Casimir bounds for Cu₁₀ as a three-armed dendrimer

All 10 sites are Cu²⁺ (s = 1/2). H = Σ J Sᵢ·Sⱼ over 9 bonds (model values, cm⁻¹):
J = 100 on 1–2, 1–3, 1–4
J = 40 on 2–5, 2–6, 3–7, 3–8, 4–9, 4–10
Bound E₀, the lowest of its 1024 energies, by splitting H into solvable pieces.

Bounds are rounded outwards (lower ones down, upper ones up). Gaps, the slack and its shares come from the printed numbers.

If H is a sum of pieces, E₀ is at least the sum of their lowest eigenvalues. S(A) sums the spins on the sites A, so S(A)² = Σ s(s+1) + 2Σ Sᵢ·Sⱼ. Two such spins of sizes a and b, coupled to c (written a ⊗ b → c), have S(A)·S(B) = [c(c+1) − a(a+1) − b(b+1)]/2. Images are under the 48 symmetries generated by (9 10), (7 8), (3 4)(7 9)(8 10), (5 6) and (2 3)(5 7)(6 8).

Minimizing each bond, E₀ ≥ −3×100×(1/2)×(1/2 + 1) − 6×40×(1/2)×(1/2 + 1) = −405. That would need S₁·S(2,3,4) = −3×0.75 = −2.25, below its minimum −1.25.

A star is a site with some of its neighbours. A linear program shares the couplings among stars:
  60 S₁·S(2,3,4) ≥ −60×(1/2)×(3/2 + 1) = −75
  40 S₂·S(1,5,6) ≥ −40×(1/2)×(3/2 + 1) = −50; likewise S₃·S(1,7,8) and S₄·S(1,9,10)
Pairs in several pieces get their full J: 60 + 40 = 100 on 1–2 (and pairs equivalent by symmetry). So E₀ ≥ −75 − 3×50 = −225.

Any state's mean energy bounds E₀ from above. A collinear state with 2, 3, 4 down satisfies every bond and gives −3×25 − 6×10 = −135. In a coupled state Sᵢ acts as gᵢS(A) (projection theorem), with g = 1 at first. Joining A to B adds the energy K times the product S(A)·S(B), where K = Σ J gᵢgⱼ over the bonds between them:
  Align S(2,3,4) to 3/2: g = 1/3.
  Align S(5…10) to 3: g = 1/6.
  S₁ with S(2,3,4), 1/2 ⊗ 3/2 → 1: product (2 − 0.75 − 3.75)/2 = −1.25, K = 3×100×(1/3) = 100, energy −125; g scales by (0.75 − 1.25)/2 = −1/4 and 5/4.
  S(1,2,3,4) with S(5…10), 1 ⊗ 3 → 2: product (6 − 2 − 12)/2 = −4, K = 6×40×(1/6)×(5/12) = 50/3, energy −200/3.
So E₀ ≤ −125 − 200/3 = −575/3, with S = 2.

method | certified E₀ | relative gap to −209.25
9 bonds | ≥ −405.00 | 94%
+ 16 stars | ≥ −225.00 | 7.5%
+ mixtures of S(A)², S(B)², S(A)·S(B) (0.1 s) | ≥ −225.00 | 7.5%
SDP, ⟨O†O⟩ ≥ 0 for O linear in the spins (7 moments, <0.1 s) | ≥ −405.01 | 94%
SDP, O quadratic (49 moments, 0.1 s) | ≥ −212.27 | 1.4%
collinear | ≤ −135.00 | 35%
coupled | ≤ −191.66 | 8.4%
diagonalization (blocks ≤ 90, <0.1 s) | −209.26 to −209.25 | 0

Uncertified ⟨Sᵢ·Sⱼ⟩, averaged over images, in the ground state (coupled state in brackets): −0.382 (−0.417) on 1–2, −0.395 (−0.278) on 2–5. The last split's slack, −209.25 + 225 = 15.75, divides among its pieces by how far their means in that state (from unrounded correlations) exceed their minima:
piece | mean | minimum | share with images
40 S₂·S(1,5,6) | −46.86 | −50 | 60%
60 S₁·S(2,3,4) | −68.7 | −75 | 40%

Diagonalization finds S = 2 for the ground state. It puts other total spins, led by 1, above −198.64, so at least 10.61 cm⁻¹ higher.